Keeping one direction of a positive remainder for a sech-type well on the line

(a) A particle on the line has H = −d²/dx² + V with V = −sech²x − 8 sech⁴x (ħ²/2m = 1). E₀ is its lowest energy. Compare V with a solvable potential, then improve that bound by the Cauchy–Schwarz inequality.
(b) As in (a), with V = −4 sech²x − 8 sech⁴x.
(c) As in (a), with V = −16 sech²x − 8 sech⁴x.

Bounds are rounded outwards (lower ones down, upper ones up). Percentages come from the rounded numbers as printed.

(a) The ground state has no node, so work among even states. Put y = sech²x ∈ (0, 1], so that y′ = −2y tanh x, tanh²x = 1 − y and V = −y − 8y².

With the Pöschl–Teller potential V₀ = −12y, H₀ has levels eₙ = −(3 − 2n)² for n < 3/2, and a continuum from 0. It has φ = sech³x at energy e₀ = −9 and a gap Δ = 8 above it. The remainder P = V − V₀ is nonnegative,
  V − V₀ = 11y − 8y² = y(11 − 8y) ≥ 0
and dropping it gives E₀ ≥ −9.

Keep instead P ≥ |Pφ⟩⟨Pφ|/⟨P⟩ and H₀ ≥ e₀ + Δ(1 − |φ⟩⟨φ|). Their sum exceeds e₀ by at least the lower eigenvalue δ of a 2 × 2 matrix on the span of φ and Pφ, with trace Δ + ⟨P²⟩/⟨P⟩ and determinant Δ⟨P⟩. Averaging over the normalized φ², ⟨yⁿ⁺¹⟩/⟨yⁿ⟩ = 2(n + 3)/(2n + 7), so ⟨y⟩ = 6/7, ⟨y²⟩ = 16/21, ⟨y³⟩ = 160/231 and ⟨y⁴⟩ = 640/1001. Then
  ⟨P⟩ = ⟨11y − 8y²⟩ = 66/7 − 128/21 = 10/3
  ⟨P²⟩ = ⟨121y² − 176y³ + 64y⁴⟩ = 1936/21 − 2560/21 + 40960/1001 = 11216/1001
  trace = 8 + (11216/1001)/(10/3) = 56864/5005 and determinant = 80/3
so E₀ ≥ −9 + δ = −9 + 28432/5005 − √((28432/5005)² − 80/3) > −5.6866. From above, φ itself gives E₀ ≤ −9 + 10/3 = −17/3 < −5.6666.

Take ψ = (1 + 3y/2)φ with φ = sech²x, so that ψ′/φ = (−2 − 6y) tanh x. Averaging over the normalized φ², ⟨yⁿ⁺¹⟩/⟨yⁿ⟩ = 2(n + 2)/(2n + 5), so ⟨y⟩ = 4/5, ⟨y²⟩ = 24/35, ⟨y³⟩ = 64/105 and ⟨y⁴⟩ = 128/231. Then
  norm = ⟨1 + 3y + 9y²/4⟩ = 1 + 12/5 + 54/35 = 173/35
  kinetic = ⟨4 + 20y + 12y² − 36y³⟩ = 4 + 16 + 288/35 − 768/35 = 44/7
  potential = ⟨−y − 11y² − 105y³/4 − 18y⁴⟩ = −4/5 − 264/35 − 16 − 768/77 = −13212/385
and E₀ ≤ (44/7 − 13212/385)/(173/35) = −10792/1903 < −5.6710.

So −5.6866 ≤ E₀ ≤ −5.6710, a gap of 0.47% of the zero-point energy (3.33). Numerically (uncertified) E₀ ≈ −5.67172. On the same scale the lower bounds −9.0000 and −5.6866 miss it by 100% and 0.45%, and the upper bounds −5.6666 and −5.6710 by 0.15% and 0.022%. The projection recovers 99.6% of what dropping P lost.

(b) Put y = sech²x ∈ (0, 1], so that y′ = −2y tanh x, tanh²x = 1 − y and V = −4y − 8y².

With the Pöschl–Teller potential V₀ = −63y/4, H₀ has levels eₙ = −(7/2 − 2n)² for n < 7/4, and a continuum from 0. It has φ = (sech x)^(7/2) at energy e₀ = −49/4 and a gap Δ = 10 above it. The remainder P = V − V₀ is nonnegative,
  V − V₀ = 47y/4 − 8y² = y(47/4 − 8y) ≥ 0
and dropping it gives E₀ ≥ −49/4.

Averaging over the normalized φ², ⟨yⁿ⁺¹⟩/⟨yⁿ⟩ = (2n + 7)/(2(n + 4)), so ⟨y⟩ = 7/8, ⟨y²⟩ = 63/80, ⟨y³⟩ = 231/320 and ⟨y⁴⟩ = 429/640. Then
  ⟨P⟩ = ⟨47y/4 − 8y²⟩ = 329/32 − 63/10 = 637/160
  ⟨P²⟩ = ⟨2209y²/16 − 188y³ + 64y⁴⟩ = 139167/1280 − 10857/80 + 429/10 = 20367/1280
  trace = 10 + (20367/1280)/(637/160) = 71327/5096 and determinant = 637/16
so E₀ ≥ −49/4 + δ = −49/4 + 71327/10192 − √((71327/10192)² − 637/16) > −8.2790. From above, φ itself gives E₀ ≤ −49/4 + 637/160 = −1323/160 < −8.2687.

Take ψ = (1 + y/2)φ with φ = sech³x, so that ψ′/φ = (−3 − 5y/2) tanh x. Averaging over the normalized φ², ⟨yⁿ⁺¹⟩/⟨yⁿ⟩ = 2(n + 3)/(2n + 7), so ⟨y⟩ = 6/7, ⟨y²⟩ = 16/21, ⟨y³⟩ = 160/231 and ⟨y⁴⟩ = 640/1001. Then
  norm = ⟨1 + y + y²/4⟩ = 1 + 6/7 + 4/21 = 43/21
  kinetic = ⟨9 + 6y − 35y²/4 − 25y³/4⟩ = 9 + 36/7 − 20/3 − 1000/231 = 727/231
  potential = ⟨−4y − 12y² − 9y³ − 2y⁴⟩ = −24/7 − 64/7 − 480/77 − 1280/1001 = −2872/143
and E₀ ≤ (727/231 − 2872/143)/(43/21) = −50861/6149 < −8.2714.

So −8.2790 ≤ E₀ ≤ −8.2714, a gap of 0.20% of the zero-point energy (3.73). Numerically (uncertified) E₀ ≈ −8.27182. On the same scale the lower bounds −12.2500 and −8.2790 miss it by 107% and 0.19%, and the upper bounds −8.2687 and −8.2714 by 0.084% and 0.011%. The projection recovers 99.8% of what dropping P lost.

(c) Put y = sech²x ∈ (0, 1], so that y′ = −2y tanh x, tanh²x = 1 − y and V = −16y − 8y².

With the Pöschl–Teller potential V₀ = −30y, H₀ has levels eₙ = −(5 − 2n)² for n < 5/2, and a continuum from 0. It has φ = sech⁵x at energy e₀ = −25 and a gap Δ = 16 above it. The remainder P = V − V₀ is nonnegative,
  V − V₀ = 14y − 8y² = y(14 − 8y) ≥ 0
and dropping it gives E₀ ≥ −25.

Averaging over the normalized φ², ⟨yⁿ⁺¹⟩/⟨yⁿ⟩ = 2(n + 5)/(2n + 11), so ⟨y⟩ = 10/11, ⟨y²⟩ = 120/143, ⟨y³⟩ = 112/143 and ⟨y⁴⟩ = 1792/2431. Then
  ⟨P⟩ = ⟨14y − 8y²⟩ = 140/11 − 960/143 = 860/143
  ⟨P²⟩ = ⟨196y² − 224y³ + 64y⁴⟩ = 23520/143 − 25088/143 + 114688/2431 = 88032/2431
  trace = 16 + (88032/2431)/(860/143) = 80488/3655 and determinant = 13760/143
so E₀ ≥ −25 + δ = −25 + 40244/3655 − √((40244/3655)² − 13760/143) > −18.99044. From above, φ itself gives E₀ ≤ −25 + 860/143 = −2715/143 < −18.98601.

Take ψ = (1 + y)φ with φ = sech⁴x, so that ψ′/φ = (−4 − 6y) tanh x. Averaging over the normalized φ², ⟨yⁿ⁺¹⟩/⟨yⁿ⟩ = 2(n + 4)/(2n + 9), so ⟨y⟩ = 8/9, ⟨y²⟩ = 80/99, ⟨y³⟩ = 320/429 and ⟨y⁴⟩ = 896/1287. Then
  norm = ⟨1 + 2y + y²⟩ = 1 + 16/9 + 80/99 = 355/99
  kinetic = ⟨16 + 32y − 12y² − 36y³⟩ = 16 + 256/9 − 320/33 − 3840/143 = 10160/1287
  potential = ⟨−16y − 40y² − 32y³ − 8y⁴⟩ = −128/9 − 3200/99 − 10240/429 − 7168/1287 = −97792/1287
and E₀ ≤ (10160/1287 − 97792/1287)/(355/99) = −87632/4615 < −18.98851.

So −18.99044 ≤ E₀ ≤ −18.98851, a gap of 0.039% of the zero-point energy (5.01). Numerically (uncertified) E₀ ≈ −18.988552. On the same scale the lower bounds −25.00000 and −18.99044 miss it by 120% and 0.038%, and the upper bounds −18.98601 and −18.98851 by 0.051% and under 0.001%. The projection recovers 99.97% of what dropping P lost.